Delsarte–Yudin bounds for 45 particles on a circle with the flat-topped repulsion exp(−(r/0.8)⁴)

N = 45 classical particles lie on the unit circle in ℝ², and r is the chord between two. The energy E sums exp(−(r/0.8)⁴) over all 990 pairs, and E₀ is its minimum. Particles may coincide.

Bounds are rounded outwards (lower ones down, upper ones up). Gaps and the slack on the trial come from the printed bounds, and shares of the slack are rounded so that they add up.

Write exp(−(r/0.8)⁴) as f(t), with t = x·y = 1 − r²/2. For a pair at the angle θ put P_k(t) = cos kθ. By the addition theorem, each structure factor S_k = 1 + (2/45) Σ_pairs P_k(t) is a sum of squares. For h = Σ c_k P_k,
E = 1012.5 c₀ − 22.5 h(1) + Σ_pairs (f − h) + 22.5 Σ_(k≥1) c_k S_k,
so E₀ ≥ 1012.5 c₀ − 22.5 h(1) if h ≤ f and c₁, c₂, … ≥ 0. Numerically f = 0.238 + 0.422 P₁ + 0.288 P₂ + 0.134 P₃ + 0.0168 P₄ − 0.0381 P₅ − 0.0420 P₆ − 0.0230 P₇ + … The negative P₅ term rules out h = f.

Linear programs find h, and interval arithmetic proves h ≤ f. The dual optimum (uncertified) gives a particle w partners at each contact point t, and its first negative S_k shows the least degree worth trying next.
degree | t (w) with w ≥ 0.01 | f(t) | lower bound | next S_k ≤ −0.002 (k ≤ 45) | seconds
1 | −0.023 (44) | 4×10⁻⁵ | 0.03 | S₂ = −43 | 0.07
2 | −1 (14.9), 0.477 (29.1) | <10⁻¹², 0.069 | 45 | S₃ = −43 | 0.06
3 | −0.742 (20.9), 0.532 (18.3), 1 (4.8) | <10⁻¹², 0.118, 1 | 156.4 | S₄ = −26 | 0.04
4 | −1 (7.1), −0.54 (14.7), 0.463 (15.4), 1 (6.9) | <10⁻¹², 9×10⁻¹¹, 0.06, 1 | 174.86 | S₇ = −6.8 | 0.04
7 | −0.986 (7.7), −0.52 (14.2), 0.469 (15.3), 1 (6.8) | <10⁻¹², 2×10⁻¹⁰, 0.064, 1 | 175.09 | S₈ = −6.2 | 0.05
9 | −0.996 (7.4), −0.529 (13.6), −0.279 (1.4), 0.489 (15), 1 (6.6) | <10⁻¹², 1×10⁻¹⁰, 1×10⁻⁷, 0.078, 1 | 175.560 | S₁₀ = −2.8 | 0.06
12 | −1 (7.5), −0.5 (15), 0.5 (15), 1 (6.5) | <10⁻¹², 3×10⁻¹⁰, 0.087, 1 | 175.625 | – | 0.09

The best of 300 descents puts the particles on 6 sites, to within r = 0.02: 3 sites holding 8 and 3 sites holding 7. Pairs of sites lie at t = −1 (×1), −0.999 (×2), −0.537 (×1), −0.519 (×2), −0.481 (×2), −0.461 (×1), 0.481 (×2), 0.499 (×2), 0.519 (×2). Its S_k start 0.046, 4.7×10⁻⁵, 0.022, 0.00069, 0.51, 44, 0.084. Its verified energy gives 175.625 ≤ E₀ ≤ 176.180. Random positions average 235.32, so the correlation energy (the amount that the upper bound saves) is 59.14. Relative to the correlation energy, the gap is 298% at degree 1, 222% at 2, 33% at 3, 2.2% at 4, 1.8% at 7, 1.0% at 9 and 0.94% at 12.

A short certificate is exactly
h = 0.19556 + 0.3546 P₁ + 0.2541 P₂ + 0.134 P₃ + 0.0417 P₄ + 0.0077 P₇ + 0.0085 P₈ + 0.0037 P₉,
with h ≤ f proved on 20 subintervals. It has h(1) = 0.99986 against f(1) = 1, so E₀ ≥ 175.507. Its slack on the trial is 0.673. From unrounded values, the S_k supply 66.9% of that, including S₁ (54.4%), S₃ (9.9%) and S₇ (2.2%). The table shares out the rest, assigning the trial's pairs to the nearest local minimum of f − h.
t | P₁, P₂, P₃, P₄, P₇, P₈, P₉ | f | h | pairs | share of slack
−0.993 | −0.993, 0.972, −0.938, 0.89, −0.676, 0.584, −0.484 | <10⁻¹² | −0.00010 | 168 | 3.3%
−0.52 | −0.52, −0.459, 0.998, −0.578, −0.634, −0.331, 0.978 | 2×10⁻¹⁰ | −0.00003 | 337 | 2.6%
−0.287 | −0.287, −0.835, 0.766, 0.395, 0.893, −0.687, −0.498 | 9×10⁻⁸ | −0.00007 | 0 | 0%
0.489 | 0.489, −0.522, −0.999, −0.456, 0.421, −0.585, −0.994 | 0.07808 | 0.07808 | 338 | 24.1%
1 | 1, 1, 1, 1, 1, 1, 1 | 1.00000 | 0.99986 | 147 | 3.1%

The same h gives E₀ ≥ 0.09778N² − 0.49993N for every N.
N | lower | trial's sites × occupancy | upper
43 | 159.298 | 1×8 + 5×7 | 159.735
44 | 167.305 | 2×8 + 4×7 | 167.921
45 | 175.507 | 3×8 + 3×7 | 176.180
46 | 183.905 | 4×8 + 2×7 | 184.518
47 | 192.499 | 5×8 + 1×7 | 192.944

Must particles come close? If all pairs have r ≥ r₀, h ≤ f is only needed there, and degree 45 gives E ≥ 175.889 for r₀ = 0.02 and E ≥ 179.41 for r₀ = 0.05. The last exceeds the upper bound, so every ground state has a pair with r < 0.05.